The quadrupole moment Θ_zz of difluorine from energy bounds alone

Difluorine, F₂, has a bond of 1.40 Å along z. Ĥ is the Coulomb Hamiltonian of 10 electrons (8 more are frozen) in 8 orbitals: 1πu⁴ 3σg² 1πg⁴ of Hartree–Fock (RHF) in cc-pVTZ, and the span of their 3 most occupied MP2 natural virtuals. Its rounded integrals define a finite-basis problem, not the continuum one. Energies are in mEh, with totals counted from E(RHF) = −198.754 Eh. The Fock levels are 1πu −812, 3σg −754, 1πg −662, 3σu 225 and 2πu 1378. Percentages are uncertified weights of vectors in excitations i → a of the RHF determinant (only the largest are listed).

ψ is the lowest of 178 ¹Ag states (in D₂h), and A is the quadrupole moment Θ_zz, ½Σq(3z² − r²) over all charges q, about the centre of nuclear charge (in ea₀²). Operators are projected on these states. Enclose ⟨A⟩ in ψ from the concavity of the lowest energy of Ĥ + λA, using a sharp floor under the second level and these trial states, found anew at each λ in fixed orbitals: configuration interaction truncated by excitation rank. Bounds are rounded outwards. Widths are taken from the printed bounds; other table entries, intermediate steps and diagnostics use unrounded values.

As exceptions, the worked example's bounds on ⟨A⟩, its δ, each λ* and ratios quoted in the text come from the printed numbers. The Ritz bound U is rounded up, and Temple's L down.

Shell by shell, RHF gives 17.582 (nuclei and frozen electrons) − 4×1.231 (1πu) − 2×2.727 (3σg) − 4×1.672 (1πg) ≈ 0.52. A's spectrum lies between A₋ = −2.14 and A₊ = 7.41. With ψ as a trial state, the lowest ¹Ag level of Ĥ + λ(A − 0.5) obeys E₀(λ) ≤ E₀(0) + λ(⟨A⟩ − 0.5). So ⟨A⟩ is enclosed by a Ritz bound U ≥ E₀(0) and Temple's L = E − σ²/(β − E) ≤ E₀(±λ), where E and σ are a trial state's mean energy and spread. β is the second level (at λ = 0, 79% 1πg² → 3σu²) rounded down, and is proved by an untimed Cholesky factorization after lifting the lowest state. λ is in mEh per ea₀².

CISDT (68 functions) has U = −114.5. At λ = 200, L = −131.77 − 80.685²/(270 + 131.77) ≈ −148.0, so ⟨A⟩ ≥ 0.5 + (−148.0 + 114.5)/200 ≈ 0.33. At λ = −100, L = −144.73 − 139.78²/(442 + 144.73) ≈ −178.1, so ⟨A⟩ ≤ 0.5 + (−114.5 + 178.1)/100 ≈ 1.14.
λ | E | σ | β | L | ⟨A⟩
−500 | −589.0 | 288 | −256 | −837.5 | ≤ 1.95
−200 | −204.5 | 161 | 430 | −245.6 | ≤ 1.16
−100 | −144.7 | 140 | 442 | −178.1 | ≤ 1.14
−50 | −126.1 | 129 | 434 | −156.0 | ≤ 1.33
−20 | −118.3 | 123 | 425 | −146.3 | ≤ 2.09
0 | −114.5 | 119 | 417 | −141.3 | –
50 | −109.6 | 109 | 392 | −133.3 | ≥ 0.12
100 | −111.1 | 98.9 | 359 | −132.0 | ≥ 0.32
200 | −131.8 | 80.7 | 270 | −148.0 | ≥ 0.33
500 | −313.5 | 64.2 | −134 | −336.5 | ≥ 0.05

Summed over excited states, the uncertified curvature −E₀″(0) is χ = 2×1.21²/1844 (52% 1πu → 2πu) + 2×1.01²/1913 (59% 3σg 1πg → 3σu 2πu) + … ≈ 0.00271. If the uncertainty δ = U − L(0) = 26.8 and χ stayed constant, ±λ would give a width of 2δ/λ + χλ, which is least, 0.76, at λ* = √(53.6/0.00271) ≈ 140. Of the actual 0.81, rounding aside, about 49% comes from curvature, 46% from the errors of L and the rest from the error of U. Upper bounds E cannot replace L: doing so at λ = ±5 would claim [0.6569, 0.6703], and miss the true 0.6747.

For each trial space, trying round λ in a range set by λ*, the excitation gap and A's spread, and with the width in units of 0.159, the distance from RHF's 0.516 to the uncertified true 0.675:
trial | dimension | ms each | δ | λ* | best λ tried | lower | upper | width
RHF | 1 | <0.1 | 740 | 740 | ±200 | A₋ | 6 | 51
CISD | 26 | 0.2 | 41 | 170 | 200, −100 | −0.1 | 1.3 | 8.8
CISDT | 68 | 0.3 | 27 | 140 | 200, −100 | 0.33 | 1.14 | 5.1
CISDTQ | 138 | 0.8 | 0.98 | 27 | ±20 | 0.59 | 0.75 | 1.0
CISDTQ5 | 166 | 1 | 0.073 | 7.3 | ±10 | 0.654 | 0.697 | 0.27

From CISDT to CISDTQ5, δ shrinks 370-fold and the width 19-fold. The RHF value, 0.5161, is first excluded by CISDTQ, and CISDTQ5 proves that correlation in this space raises ⟨A⟩ by 0.137 to 0.181 ea₀². ⟨A⟩ is positive, as CISDT is the first to prove. Of the uncertified shift, 0.159, changes of occupation (chiefly 1πu −0.006, 3σg −0.082, 1πg −0.022, 3σu +0.087 and 2πu +0.023) supply 0.088. The other 0.071 is off-diagonal, A_pq times the density matrix, with its largest term from 1πu–2πu (4×0.816×0.0215 ≈ 0.070).

Varying F–F, with new orbitals but λ kept near its best value above, CISDTQ5 gives:
F–F | RHF value | β − U | δ | λ | lower | upper
1.20 Å | 0.04 | 983 | 0.028 | ±5 | 0.133 | 0.156
1.40 Å | 0.52 | 534 | 0.073 | ±10 | 0.654 | 0.697
1.60 Å | 0.89 | 289 | 0.16 | ±10 | 1.046 | 1.108
1.90 Å | 1.26 | 115 | 0.50 | ±20 | 1.34 | 1.45
2.20 Å | 1.45 | 50 | 1.4 | 20, −50 | 1.25 | 1.52

So ⟨A⟩ rises at each step up to 1.90 Å.